Low levels of a Coulomb-plus-two-thirds-power potential for strangeonium, bounded by tangent power laws

In the continuum in three dimensions, H = −2∇² + V(r), in GeV and GeV⁻¹, for two quarks of mass 0.5, with V(r) = −0.4/r + 0.4r^(2/3). A level (n,ℓ) has n radial nodes and angular momentum ℓ. Bound (0,0), (0,1), (0,2), (1,1), (0,3), (2,0), (0,4), (2,1) and (1,3), with errors relative to each level's kinetic energy.

Bounds are rounded outwards (lower ones down, upper ones up). Errors and gaps come from the printed numbers.

Here V′ = 0.4/r² + 4/(15r^(1/3)) is positive, and V″ = −4(9/r³ + 1/r^(4/3))/45. If V is a convex function of h(r), each tangent c + a h lies below V and bounds every level from below, by min–max. Concavity gives upper bounds. Any contact radius t is valid. The tables round the best t, and give the tangent's a and c, the level in the potential a h, and the bound that results. Errors are measured from the middle of the node count's intervals, in the last table.

For h = −1/r, rV″ + 2V′ = 4/(9r^(1/3)) is positive, so V is convex in h. Then a = 0.4 + 4t^(5/3)/15 and c = 2t^(2/3)/3. The Coulomb levels give E ≥ c − 0.125a²/N², with N = n + ℓ + 1. This is best where t³V′ = 0.4t + 4t^(8/3)/15 equals 4N².
level | N | t | a | c | level of a h | lower | error
(0,0) | 1 | 2.5 | 1.628 | 1.2280 | −0.3313 | 0.896 | 43%
(0,1) | 2 | 4.4 | 3.5506 | 1.7901 | −0.3940 | 1.396 | 26%
(0,2) | 3 | 6.1 | 5.831 | 2.2257 | −0.4722 | 1.753 | 19%
(1,1) | 3 | 6.1 | 5.831 | 2.2257 | −0.4722 | 1.753 | 51%
(0,3) | 4 | 7.7 | 8.4067 | 2.5996 | −0.5521 | 2.047 | 15%
(2,0) | 3 | 6.1 | 5.831 | 2.2257 | −0.4722 | 1.753 | 77%
(0,4) | 5 | 9.1 | 10.977 | 2.9058 | −0.6025 | 2.303 | 12%
(2,1) | 4 | 7.7 | 8.4067 | 2.5996 | −0.5521 | 2.047 | 63%
(1,3) | 5 | 9.1 | 10.977 | 2.9058 | −0.6025 | 2.303 | 34%

For h = r², rV″ − V′ = −1.2/r² − 16/(45r^(1/3)) is negative, so V is concave in h. Then a = (3/t³ + 2/t^(4/3))/15 and c = 4t^(2/3)/15 − 0.6/t. The oscillator gives E ≤ c + M√(2a), with M = 4n + 2ℓ + 3. This is best where t³V′ = 0.4t + 4t^(8/3)/15 equals M².
level | M | t | a | c | level of a h | upper | error
(0,0) | 3 | 3.5 | 0.0297555 | 0.4433 | 0.7318 | 1.176 | 34%
(0,1) | 5 | 5.3 | 0.01577 | 0.6974 | 0.8880 | 1.586 | 17%
(0,2) | 7 | 6.9 | 0.010759 | 0.8795 | 1.0268 | 1.907 | 12%
(1,1) | 9 | 8.4 | 0.0081459 | 1.0305 | 1.1488 | 2.180 | 26%
(0,3) | 9 | 8.4 | 0.0081459 | 1.0305 | 1.1488 | 2.180 | 8.9%
(2,0) | 11 | 9.8 | 0.0065703 | 1.1600 | 1.2610 | 2.421 | 34%
(0,4) | 11 | 9.8 | 0.0065703 | 1.1600 | 1.2610 | 2.421 | 7.1%
(2,1) | 13 | 11.1 | 0.0055311 | 1.2729 | 1.3673 | 2.641 | 29%
(1,3) | 13 | 11.1 | 0.0055311 | 1.2729 | 1.3673 | 2.641 | 18%

For h = r, V″ = −4(9/r³ + 1/r^(4/3))/45 is negative, so V is concave in h. Then a = 0.4/t² + 4/(15t^(1/3)) and c = 2t^(2/3)/15 − 0.8/t. By scaling, E ≤ c + 2ε(0.5a)^(2/3), where ε is a node-count bound for −∇² + r.
level | ε | t | a | c | level of a h | upper | error
(0,0) | 2.3382 | 3.3 | 0.215845 | 0.0531 | 1.0600 | 1.114 | 17%
(0,1) | 3.3613 | 5.1 | 0.1703003 | 0.2382 | 1.3012 | 1.540 | 6.7%
(0,2) | 4.2482 | 6.7 | 0.15036 | 0.3545 | 1.5135 | 1.868 | 4.0%
(1,1) | 4.8845 | 7.9 | 0.140303 | 0.4276 | 1.6617 | 2.090 | 9.8%
(0,3) | 5.051 | 8.2 | 0.13819 | 0.4446 | 1.7010 | 2.146 | 2.9%
(2,0) | 5.5206 | 9.1 | 0.13256 | 0.4933 | 1.8083 | 2.302 | 14%
(0,4) | 5.7945 | 9.6 | 0.12981 | 0.5189 | 1.8717 | 2.391 | 2.3%
(2,1) | 6.2077 | 10.4 | 0.125866 | 0.5584 | 1.9643 | 2.523 | 10%
(1,3) | 6.3322 | 10.6 | 0.12495 | 0.5679 | 1.9940 | 2.562 | 5.7%

A validated node count gives the true levels. They are shown with the gap between the best bounds above, the uncertified kinetic energy and mean radius, and the local power 1 + rV″/V′ there:
level | E between | envelope gap | ⟨T⟩ | ⟨r⟩ | power
(0,0) | 1.0525 and 1.0526 | 59% | 0.367 | 3.23 | 0.37
(0,1) | 1.5106 and 1.5107 | 33% | 0.435 | 5.10 | 0.52
(0,2) | 1.8479 and 1.8480 | 23% | 0.503 | 6.72 | 0.57
(1,1) | 2.0358 and 2.0359 | 61% | 0.552 | 7.91 | 0.59
(0,3) | 2.1296 and 2.1297 | 18% | 0.565 | 8.22 | 0.60
(2,0) | 2.2184 and 2.2185 | 91% | 0.602 | 9.08 | 0.61
(0,4) | 2.3769 and 2.3770 | 14% | 0.622 | 9.63 | 0.61
(2,1) | 2.4559 and 2.4560 | 73% | 0.649 | 10.4 | 0.62
(1,3) | 2.5241 and 2.5242 | 39% | 0.659 | 10.7 | 0.62

Of the eight steps between these levels in order of energy, the envelopes prove (0,0) < (0,1), (0,1) < (0,2) and (2,0) < (0,4). Convexity in −1/r itself (Baumgartner–Grosse–Martin) puts (1,1) above (0,2), (2,0) above (1,1) and (1,3) above (0,4), in fact by 0.19, 0.18 and 0.15. Concavity in r² puts (1,1) below (0,3) and (2,1) below (1,3), in fact by 0.094 and 0.068.